The low levels of He₃H⁶⁺ as a trigonal pyramid

Nuclei 1–3 (charge 2) are at height z = 0, 1.2 from the z axis, at azimuths 0°, 120° and 240°; nucleus 4 (charge 1) is at (0,0,2.4). They are held fixed. An electron in ℝ³, at distances r₁, …, r₄ from them, has H = −½Δ − 2/r₁ − 2/r₂ − 2/r₃ − 1/r₄ in atomic units. Which levels lie below −1.71125, and in what order?

Bounds are rounded outwards (lower ones down, upper ones up). Gaps come from the printed bounds.

The point group C₃v makes the sites within {1–3} equivalent. Its 3 symmetry sectors are named here by a function that belongs to each, about the centroid, (s) being the invariant one and φ the azimuth; (x,y) is 2-fold. The second level of (s) is called 2(s). One s orbital on each of the 4 sites spans 2×(s) and (x,y), and the 12 p orbitals span 3×(s), 4×(x,y) and (sin 3φ).

The table gives the distances Rᵢⱼ and, from their unrounded values, the potential of the other charges Zⱼ and ⟨H⟩ (rounded up) in each nucleus's own 1s orbital.
site | to 1 | to 2 | to 3 | to 4 | Σ Zⱼ/Rᵢⱼ | 1s energy
1 | 0 | 2.08 | 2.08 | 2.68 | 2.30 | −4.29
4 | 2.68 | 2.68 | 2.68 | 0 | 2.24 | −2.69

By Birman–Schwinger, the levels below −(1.85)²/2 are as many as the eigenvalues above 1.85 of Σ ZᵢPᵢₙ/n, where Zᵢ is site i's charge and Pᵢₙ projects on its shell n of Sturmians (hydrogen orbitals with exponent 1.85) in the inner product of −½Δ + 1.71125. Past shell N, replacing 1/n by 0 can only lower that count, and by 1/(N+1) only raise it. The larger count is finite once 7/(N+1) < 1.85, from N = 3 on. Interval arithmetic gives these numbers of levels in each sector, and of states in all:
N | (s) | (x,y) | others | states | time
2 | ≥1 | ≥1 | ≥0 | ≥3 | 20 ms
3 | 2–11 | 1–11 | 0–2 | 4–35 | 30 ms
4 | 4–7 | 2–4 | 0–1 | 8–16 | 20 ms
6 | 4–5 | 4 | 0 | 12–13 | 70 ms
8 | 5 | 4 | 0 | 13 | 0.2 s
So exactly 13 states, not counting spin, lie below −1.71125.

Moving the exponent from 1.85 until a count changes encloses each level E.
level | N=4 (0.2 s) | N=8 (0.7 s) | N=13 (9.0 s) | functions | last gap/(−E)
1(s) | [−4.99, −4.27] | [−4.715, −4.616] | [−4.686, −4.658] | 640 | 0.6%
2(s) | [−3.09, −2.70] | [−2.968, −2.944] | [−2.9605, −2.9552] | 640 | 0.2%
3(s) | [−2.83, −1.97] | [−2.462, −2.383] | [−2.435, −2.416] | 640 | 0.8%
4(s) | [−2.48, −1.80] | [−2.360, −2.334] | [−2.3529, −2.3475] | 640 | 0.2%
5(s) | [−2.31, −1.26] | [−1.95, −1.79] | [−1.891, −1.850] | 640 | 2%
1(x,y) | [−4.64, −3.36] | [−4.19, −4.01] | [−4.131, −4.082] | 1089 | 1%
2(x,y) | [−2.59, −1.81] | [−2.415, −2.366] | [−2.400, −2.387] | 1089 | 0.5%
3(x,y) | [−2.22, −1.66] | [−2.115, −2.099] | [−2.1115, −2.1091] | 1089 | 0.1%
4(x,y) | [−2.11, −1.31] | [−1.895, −1.841] | [−1.878, −1.864] | 1089 | 0.8%
Of 20 pairs of levels in different sectors, these columns order 10, 18 and 19. N = 13 proves 1(s) < 1(x,y) < 2(s) < 3(s) < 2(x,y) < 4(s) < 3(x,y) < (5(s), 4(x,y), overlapping).

The counts are also what Lehmann's method needs. If (H−λ)(H+1.71125) is negative on the span of m independent trial functions of a sector, the top m of its counted levels lie above λ. With Ritz's upper bounds, even-tempered s, p, d and f Gaussians of that symmetry give
1(s) in [−4.674853, −4.674788], 2(s) in [−2.95881, −2.95822], 3(s) in [−2.42772, −2.42680], 4(s) in [−2.3523, −2.3508] and 5(s) in [−1.8774, −1.8727] (173 functions, 6.5 s);
1(x,y) in [−4.111285, −4.111223], 2(x,y) in [−2.39497, −2.39464], 3(x,y) in [−2.11151, −2.11068] and 4(x,y) in [−1.8733, −1.8719] (193 functions, 15 s).
Taking the better of each pair of bounds, 1(s) < 1(x,y) < 2(s) < 3(s) < 2(x,y) < 4(s) < 3(x,y) < (5(s), 4(x,y), overlapping).

The first excitation, to 1(x,y), costs between 0.563 and 0.564.

With all lengths times 2, N = 13 gives 1(s) in [−3.24, −3.08], 1(x,y) in [−3.22, −3.05], 2(s) in [−2.042, −1.997], 3(s) in [−1.7996, −1.7939], 2(x,y) in [−1.748, −1.729], 4(s) in [−1.623, −1.603], 3(x,y) in [−1.5478, −1.5391], 5(s) in [−1.493, −1.455] and 4(x,y) in [−1.412, −1.391]. These enclosures don't show that any pair changes order.